Bazley's bounds for two electrons on a sphere around a magnetic monopole, with truncated Coulomb repulsion

Two electrons on a sphere that is pierced evenly by three flux quanta have H = ½(π₁² + π₂²) + V, with V = 2/(0.5 + r) along the chord r, for unit radius. The π are kinetic momenta, every Landau level is kept, and there is no Zeeman term. E is the lowest level with total angular momentum 0, whose states are spatially antisymmetric.

Bounds are rounded outwards (lower ones down, upper ones up). Gaps come from the printed numbers.

Write the state as f(r) times the free state in the lowest Landau level. On f, H = 3/2 + K + V, and means ⟨…⟩ have the weight r⁷ on [0, 2]. Here Krᵏ = ¼k(k + 8) rᵏ − k(k + 6) rᵏ⁻², so Kr² = −16 + 5r² and Kr⁴ = −40r² + 12r⁴. ⟨Krᵏ⟩ = 0 and ⟨r⟩ = 16/9 give ⟨r²⟩ = 16/5, ⟨r³⟩ = 64/11, ⟨r⁴⟩ = 32/3, ⟨r⁵⟩ = 256/13, ⟨r⁶⟩ = 256/7, ⟨r⁷⟩ = 1024/15, ⟨r⁸⟩ = 128 and ⟨r⁹⟩ = 4096/17.

K has eigenfunctions f₀ = 1, f₁ = 1 − (5/16)r² and f₂ = 1 − (3/4)r² + (21/160)r⁴, at 0, 5 and 12, and ⟨f₁²⟩ = ⟨1 − (5/8)r² + (25/256)r⁴⟩ = 1 − 2 + 25/24 = 1/24 and ⟨f₂²⟩ = ⟨1 − (3/2)r² + (33/40)r⁴ − (63/320)r⁶ + (441/25600)r⁸⟩ = 1 − 24/5 + 44/5 − 36/5 + 441/200 = 1/200. If P projects on the first n, Schwarz's inequality gives Bazley's V ≥ P(PV⁻¹P)⁻¹P. K plus this smaller operator is an n × n matrix with all other levels untouched, so its levels are lower bounds. V⁻¹ = (0.5 + r)/2 needs
⟨f₀|0.5 + r|f₀⟩ = ⟨1/2 + r⟩ = 1/2 + 16/9 = 41/18
⟨f₀|0.5 + r|f₁⟩ = ⟨1/2 + r − (5/32)r² − (5/16)r³⟩ = 1/2 + 16/9 − 1/2 − 20/11 = −4/99
⟨f₁|0.5 + r|f₁⟩ = ⟨1/2 + r − (5/16)r² − (5/8)r³ + (25/512)r⁴ + (25/256)r⁵⟩ = 1757/20592
⟨f₀|0.5 + r|f₂⟩ = ⟨1/2 + r − (3/8)r² − (3/4)r³ + (21/320)r⁴ + (21/160)r⁵⟩ = −8/6435
⟨f₁|0.5 + r|f₂⟩ = ⟨1/2 + r − (17/32)r² − (17/16)r³ + (117/640)r⁴ + (117/320)r⁵ − (21/1024)r⁶ − (21/512)r⁷⟩ = −2/495
⟨f₂|0.5 + r|f₂⟩ = ⟨1/2 + r − (3/4)r² − (3/2)r³ + (33/80)r⁴ + (33/40)r⁵ − (63/640)r⁶ − (63/320)r⁷ + (441/51200)r⁸ + (441/25600)r⁹⟩ = 85303/8751600.
Normalized, V⁻¹ ≈ [[1.139, −0.09897, −0.008791], [−0.09897, 1.024, −0.1400], [−0.008791, −0.1400, 0.9747]], which is inverted before rounding.
n = 1 gives the level 2/(41/18) ≈ 0.878 < 5, so E − 3/2 ≥ 0.878.
For n = 2, inverting and adding K gives [[0.8855, 0.0856], [0.0856, 5.9849]], with lowest eigenvalue 3.4352 − √(2.5497² + 0.0856²) ≈ 0.884 < 12, so E − 3/2 ≥ 0.884.
For n = 3, inverting and adding K gives [[0.886, 0.088, 0.021], [0.088, 6.005, 0.145], [0.021, 0.145, 13.047]], with lowest eigenvalue 0.884 < 21, so E − 3/2 ≥ 0.884.

Rayleigh–Ritz in the same functions gives upper bounds. Here are the bounds on E − 3/2, with gaps relative to V's shift of this level, about 0.884.
n | lower | upper | gap
1 | 0.8780 | 0.8860 | 0.90%
2 | 0.88405 | 0.88442 | 0.042%
4 | 0.8843720 | 0.8843793 | 0.00083%
8 | 0.884378898 | 0.884378956 | 6.6×10⁻⁶%
16 | 0.88437895414 | 0.88437895433 | 2.1×10⁻⁸%
Altogether 2.38437895414 ≤ E ≤ 2.38437895433.